The Neumann gap of a polyomino of 18 squares

· A · · · · ·
· B C · · · ·
· D E F · · ·
· · G H I J K
L M N O · P ·
· Q R · · · ·

With ∂ψ/∂n = 0 on the boundary of these 18 unit squares, the continuum −∇² has λ₁ = 0. Bound λ₂. How good are the upper bounds from its area and moments?

Bounds are rounded outwards (lower ones down, upper ones up). Widths and ratios come from the printed bounds.

Let m be the mean of ψ on a square. Over adjacent pairs, Σ(m − m′)² ≤ ∫|∇ψ|², and the variance within the squares is at most ∫|∇ψ|²/π². Adding the variances between and within them gives 1/λ₂ ≤ 1/a + 1/π², where a is the gap of the squares' graph Laplacian.

Dropping BD, FH, HO and QR leaves a tree. Join every pair of squares by its path. By Cauchy–Schwarz, 18/a is at most the largest total length of the paths through one link.

link | smaller side | sizes | each side's summed distances to it | total length
EG | ABCDEF | 6, 12 | 8, 27 | 6×12 + 12×8 + 6×27 = 330
GN | LMNOQR | 6, 12 | 7, 28 | 6×12 + 12×7 + 6×28 = 324
GH | HIJKP | 5, 13 | 9, 27 | 5×13 + 13×9 + 5×27 = 317
HI | IJKP | 4, 14 | 5, 40 | 4×14 + 14×5 + 4×40 = 286
IJ | JKP | 3, 15 | 2, 54 | 3×15 + 15×2 + 3×54 = 237
CE | ABC | 3, 15 | 3, 41 | 3×15 + 15×3 + 3×41 = 213
MN | LMQ | 3, 15 | 2, 42 | 3×15 + 15×2 + 3×42 = 201
BC | AB | 2, 16 | 1, 56 | 2×16 + 16×1 + 2×56 = 160
AB | A | 1, 17 | 0, 72 | 17 + 72 = 89
JK | K | 1, 17 | 0, 70 | 17 + 70 = 87
JP | P | 1, 17 | 0, 70 | 17 + 70 = 87
LM | L | 1, 17 | 0, 58 | 17 + 58 = 75
MQ | Q | 1, 17 | 0, 58 | 17 + 58 = 75
DE | D | 1, 17 | 0, 46 | 17 + 46 = 63
EF | F | 1, 17 | 0, 46 | 17 + 46 = 63
NO | O | 1, 17 | 0, 46 | 17 + 46 = 63
NR | R | 1, 17 | 0, 46 | 17 + 46 = 63

So a ≥ 3/55 and λ₂ ≥ 0.0542. The full Laplacian has the diagonal (1, 3, 2, 2, 4, 2, 3, 4, 2, 3, 1, 1, 3, 4, 2, 1, 2, 2). With 0.132 taken off it, the pivots are 0.868, 1.72, 1.29, 1.02, 1.02, 0.888, 0.808, −2.73, 2.23, 2.42, 0.455, 0.868, 1.72, 3.98, 2.14, 0.040, 1.13, 0.012. Only H's is negative, so a > 0.132 and λ₂ ≥ 0.130. From above, try a bilinear ψ with these corner values:

 · −7 −7  ·  ·  ·  ·  ·
 · −7 −6 −5  ·  ·  ·  ·
 · −6 −5 −3 −1  ·  ·  ·
 · −5 −4 −2  2 11 17 19
−7 −6 −4 −2  2 13 17 19
−7 −6 −5 −3 −1 17 16  ·
 · −6 −5 −5  ·  ·  ·  ·

Summed from A to R, ∫|∇ψ|² = (4 + 12 + 28 + 12 + 30 + 82 + 24 + 96 + 610 + 160 + 24 + 6 + 16 + 30 + 82 + 52 + 6 + 16)/6 = 215, ∫ψ² = (1642 + 1302 + 826 + 906 + 456 + 76 + 336 + 48 + 2068 + 7648 + 11676 + 1524 + 1000 + 456 + 76 + 8950 + 1092 + 736)/36 = 6803/6 and ∫ψ = −1. Without its mean, ψ gives λ₂ ≤ 0.190. On triangles of diameter h, Crouzeix–Raviart elements with Liu's correction, and conforming linear ones, give these lower and upper bounds:

h | edges | lower | upper | width/upper | time
1 | 123 | 0.145 | 0.190 | 24% | 10 ms
1/2 | 462 | 0.156 | 0.175 | 11% | 20 ms
1/4 | 1788 | 0.1614 | 0.1683 | 4.1% | 40 ms
1/8 | 7032 | 0.1633 | 0.1661 | 1.7% | 0.4 s (also bounding λ₃ to λ₆)

From the picture's lower left corner, the centroid is (53/18, 23/9), the variances of x and y are 863/324 and 155/81, and their covariance is −20/81. So 3x − y, less its mean, gives λ₂ ≤ 0.366, which is 2.2 times the table's 0.1661. The disc of equal area (Szegő–Weinberger) gives 1.8412²π/18 ≤ 0.592, or 3.6 times.